Sums of squares for a spin-½ chain with XIZ, XYY, XZ and YY terms

Each site n ∈ ℤ has a spin ½, with Pauli matrices Xₙ, Yₙ, Zₙ, and

H = Σₙ [XₙZₙ₊₂ + 0.5 (XₙYₙ₊₁Yₙ₊₂ + YₙYₙ₊₁) + 2 XₙZₙ₊₁].

Bound the ground-state energy per site, e, by writing H as a constant plus squares.

Bounds are rounded outwards (lower ones down, upper ones up), but values after ≈ are rounded to the nearest. Gaps come from the printed numbers.

Term by term, e ≥ −4. Anticommuting terms do better: (X₁Z₃ + 0.5Y₂Y₃ + 0.5X₃Y₄Y₅ + 2X₃Z₄)² = 5.5, so e ≥ −√5.5 ≥ −2.346.

A square A†A has a nonnegative mean, and a Pauli string's lies in [−1, 1]. Write ≃ for equality once summed over translates.
A = 8 + 5X₁Z₂ + 4Y₂Y₃ + 4X₂Z₄ + 2X₂Y₃Y₄ has A†A = 125 + 80X₁Z₂ + 64Y₂Y₃ + 64X₂Z₄ + 32X₂Y₃Y₄ ≃ 125 + 80X₁Z₂ + 64Y₁Y₂ + 64X₁Z₃ + 32X₁Y₂Y₃.
B = 10 + 6X₁Z₂ − 2Z₁Z₂ + 5X₂Z₃ + 4X₂Z₄ + 2X₂Y₃Y₄ has B†B = 185 + 120X₁Z₂ − 40Z₁Z₂ + 100X₂Z₃ + 40Z₃Z₄ + 80X₂Z₄ + 40X₂Y₃Y₄ ≃ 185 + 220X₁Z₂ + 80X₁Z₃ + 40X₁Y₂Y₃.
The summand of H is then ≃ (1/128) A†A + (1/160) B†B − 273/128, so e ≥ −273/128 ≈ −2.1328.

A better choice:
C = 4 + 5X₂X₃ − X₂Z₃ + 3Y₂Y₃ − 3Z₂Z₃ + 4X₃Z₄ + 4X₂Z₄ + X₁Y₂Y₃ has C†C = 93 + 6X₁ + 90X₂X₃ − 8X₂Z₃ + 54Y₂Y₃ − 6Z₂X₃ − 54Z₂Z₃ + 72X₃Z₄ − 8Z₃Z₄ + 72X₂Z₄ + 6X₁X₂X₃ + 8X₁Y₂Y₃ − 2X₁Z₂X₃ − 10X₁Z₂Z₃ ≃ 93 + 6X₁ + 90X₁X₂ + 64X₁Z₂ + 54Y₁Y₂ − 6Z₁X₂ − 62Z₁Z₂ + 72X₁Z₃ + 6X₁X₂X₃ + 8X₁Y₂Y₃ − 2X₁Z₂X₃ − 10X₁Z₂Z₃.
D = 9 + 5X₁Z₂ − 3Z₁Z₂ − 2X₂X₃ + 5X₂Z₃ + X₁Z₃ + X₂Z₄ + X₁Y₂Y₃ + 2X₂Y₃Y₄ has D†D = 151 + 10X₁X₂ + 90X₁Z₂ − 54Z₁Z₂ − 36X₂X₃ + 90X₂Z₃ + 10Z₂Z₃ − 4X₃Z₄ + 10Z₃Z₄ + 18X₁Z₃ + 18X₂Z₄ + 18X₁Y₂Y₃ + 10X₁Z₂X₃ + 4X₁Z₂Z₃ − 6Y₁X₂Y₃ + 36X₂Y₃Y₄ + 2X₁X₂Z₃Z₄ ≃ 151 − 26X₁X₂ + 176X₁Z₂ − 34Z₁Z₂ + 36X₁Z₃ + 54X₁Y₂Y₃ + 10X₁Z₂X₃ + 4X₁Z₂Z₃ − 6Y₁X₂Y₃ + 2X₁X₂Z₃Z₄.
E = 11 − 2X₃ + 9X₁Z₂ − 5X₂X₃ + 2X₂Z₃ + 4Y₂Y₃ + 8Z₂Z₃ + 6X₁Z₃ + X₁Y₂Y₃ + 2X₂Y₃Y₄ has E†E = 356 + 8X₁ + 20X₂ − 44X₃ + 24X₁X₂ + 294X₁Z₂ − 174X₂X₃ + 44X₂Z₃ + 168Y₂Y₃ + 16Z₂X₃ + 324Z₂Z₃ + 276X₁Z₃ − 16X₁X₂X₃ + 22X₁Y₂Y₃ − 32X₁Z₂X₃ + 10X₁Z₂Z₃ + 44X₂Y₃Y₄ + 32Y₂X₃Y₄ ≃ 356 − 16X₁ − 150X₁X₂ + 338X₁Z₂ + 168Y₁Y₂ + 16Z₁X₂ + 324Z₁Z₂ + 276X₁Z₃ − 16X₁X₂X₃ + 66X₁Y₂Y₃ − 32X₁Z₂X₃ + 10X₁Z₂Z₃ + 32Y₁X₂Y₃.
The summand of H is then ≃ 0.0045 C†C + 0.00667 D†D + 0.00157 E†E − 1.98459 − 0.00188 X₁ + 0.00392 X₁X₂ + 0.00742 X₁Z₂ − 0.00676 Y₁Y₂ + 0.00188 Z₁X₂ − 0.0029 Z₁Z₂ + 0.00256 X₁Z₃ − 0.00188 X₁X₂X₃ + 0.0002 X₁Y₂Y₃ − 0.00746 X₁Z₂X₃ + 0.00262 X₁Z₂Z₃ − 0.01022 Y₁X₂Y₃ − 0.01334 X₁X₂Z₃Z₄, so e ≥ −2.04763, after subtracting the sizes of the leftover strings.

Matrix-product states of bond dimension χ give e ≤ −1.710 (χ = 2), −1.754 (χ = 4), −1.767 (χ = 8) and −1.769 (χ = 16 to 32). From its unrounded means, the best has ⟨C†C⟩ = 14.4, ⟨D†D⟩ = 11.8 and ⟨E†E⟩ = 48. With their weights these contribute 0.065 + 0.079 + 0.075 = 0.219 to its excess of about 0.279 over −2.04763, and the leftover strings the rest. The best product state found has −1.500, which puts the correlation energy at about 0.269. Gaps to −1.769 below are fractions of that.

A semidefinite program finds the best squares built from all strings, of limited length, in a window of sites, with leftover terms of H bounded by their size:

most factors | most sites spanned | window | strings | e ≥ | gap | time
1 | 1 | 4 | 13 | −3.599 | 680% | 0.02 s
1 | 1 | 12 | 37 | −3.599 | 680% | 0.03 s
2 | 2 | 4 | 40 | −1.958 | 70% | 0.03 s
2 | 2 | 10 | 112 | −1.900 | 49% | 0.4 s
2 | 3 | 6 | 100 | −1.866 | 36% | 0.3 s
3 | 3 | 4 | 112 | −1.935 | 62% | 0.2 s
3 | 3 | 6 | 208 | −1.809 | 15% | 2 s
2 | 3 | 10 | 184 | −1.851 | 30% | 2 s

So −1.809 ≤ e ≤ −1.769. The lower bound comes from the row (3, 3, 6), by a separate certificate that is not printed. The row (2, 3, 6) falls from −1.866 to −1.895 when the squares may not use Xₙ anywhere, −1.893 without Zₙ, −1.882 without XₙYₙ₊₁, −1.874 without YₙZₙ₊₁, −1.872 without XₙZₙ₊₁, −1.872 without ZₙYₙ₊₁, −1.871 without Yₙ and −1.868 without the identity. Other strings, which it uses no more than these, were not tested.

uncertified mean | best row's optimum | trial state
XₙZₙ₊₂ | −0.394 | −0.414
XₙYₙ₊₁Yₙ₊₂ | −0.100 | −0.095
XₙZₙ₊₁ | −0.588 | −0.573
YₙYₙ₊₁ | −0.379 | −0.324
Xₙ | −0.028 | −0.041
XₙXₙ₊₁ | 0.288 | 0.322
ZₙXₙ₊₁ | 0.521 | 0.392
ZₙZₙ₊₁ | 0.301 | 0.331
XₙXₙ₊₁Xₙ₊₂ | −0.011 | −0.006